A ring of 24 squares around 1/4 of a flux quantum

· · · · A · ·
· · · · B · ·
C D E F G H I
J K L ○ ○ M N
O P Q R S T U
V W · X · · ·

A flux f = 1/4 threads the hole ○, and the lettered unit squares are field-free, with Neumann walls. Bound the lowest eigenvalue λ₁ of the continuum magnetic Laplacian.

Bounds, including those on the difference between two levels, are rounded outwards (lower ones down, upper ones up). Gaps and that difference come from the printed bounds.

For an upper bound, let ψ have constant modulus, and let its phase change only across the strips from the hole to the outside: F and S of length 1; MN and RX of length 2; ABG and JKL of length 3. They add like resistors, to Σ1/length = 11/3, so λ₁ ≤ (π/2)²/(24×11/3) ≤ 0.0281.

From below, split ψ into its means on the squares and a remainder, which costs at least π². That gives 1/λ₁ ≤ 1/a + 1/π², where a is the lowest level of the squares' graph Laplacian, with the phase π/2 on QR. Less 0.0116, that matrix has these Gaussian pivots:

square | neighbours | diagonal | pivot
A | B | 0.9884 | 0.988
B | A G | 1.9884 | 0.977
C | D J | 1.9884 | 1.988
D | C E K | 2.9884 | 2.485
E | D F L | 2.9884 | 2.586
F | E G | 1.9884 | 1.602
G | B F H | 2.9884 | 1.340
H | G I M | 2.9884 | 2.242
I | H N | 1.9884 | 1.542
J | C K O | 2.9884 | 2.362
K | D J L P | 3.9884 | 2.840
L | E K Q | 2.9884 | 1.868
M | H N T | 2.9884 | 2.403
N | I M U | 2.9884 | 1.641
O | J P V | 2.9884 | 2.422
P | K O Q W | 3.9884 | 2.874
Q | L P R | 2.9884 | 1.828
R | Q S X | 2.9884 | 2.441
S | R T | 1.9884 | 1.579
T | M S U | 2.9884 | 1.757
U | N T | 1.9884 | 0.364
V | O W | 1.9884 | 1.403
W | P V | 1.9884 | 0.269
X | R | 0.9884 | 0.0010

All 24 are positive, so a > 0.0116 and λ₁ ≥ 0.0115. On Crouzeix–Raviart triangles of diameter h:

h | edges | Liu's bound | linear Ritz | gap/Ritz | time
1 | 161 | 0.0124 | 0.0158 | 22% | 20 ms
1/2 | 610 | 0.0132 | 0.0147 | 10% | 30 ms
1/4 | 2372 | 0.01368 | 0.01423 | 3.9% | 60 ms
1/8 | 9352 | 0.01384 | 0.01407 | 1.6% | 0.3 s

Given Liu's bound on a higher level, Lehmann–Goerisch with quartic elements encloses two.

f | graph bound | given | λ₁ | λ₂ | strips' bound
1/10 | 0.00189 | λ₃ ≥ 0.296 | 0.002293 to 0.002294 | 0.1275 to 0.1276 | π²/2200 ≤ 0.00449
1/5 | 0.00752 | λ₃ ≥ 0.301 | 0.009040 to 0.009042 | 0.1147 to 0.1148 | π²/550 ≤ 0.0180
1/4 | 0.0115 | λ₃ ≥ 0.305 | 0.01395 to 0.01396 | 0.1063 to 0.1064 | π²/352 ≤ 0.0281
3/10 | 0.0164 | λ₃ ≥ 0.308 | 0.01976 to 0.01977 | 0.09724 to 0.09725 | 9π²/2200 ≤ 0.0404
2/5 | 0.0277 | λ₃ ≥ 0.313 | 0.03317 to 0.03318 | 0.07879 to 0.07881 | 2π²/275 ≤ 0.0718
9/20 | 0.0329 | λ₃ ≥ 0.314 | 0.03945 to 0.03947 | 0.07114 to 0.07115 | 81π²/8800 ≤ 0.0909
1/2 | 0.0355 | λ₃ ≥ 0.315 | 0.04245 to 0.04246 | 0.06767 to 0.06769 | π²/88 ≤ 0.113

At f = 1/2 they avoid crossing by 0.0252 to 0.0253, and the lower quartic state has these probabilities, in percent and uncertified:

   ·    ·    ·    ·  1.8    ·    ·
   ·    ·    ·    ·  1.7    ·    ·
 8.1  7.3  5.7  3.4  1.5  0.4  0.1
 8.3  7.5  6.2    ○    ○ <0.1 <0.1
 8.5  7.8  5.9  3.5  1.3  0.2 <0.1
 8.8  8.4    ·  3.6    ·    ·    ·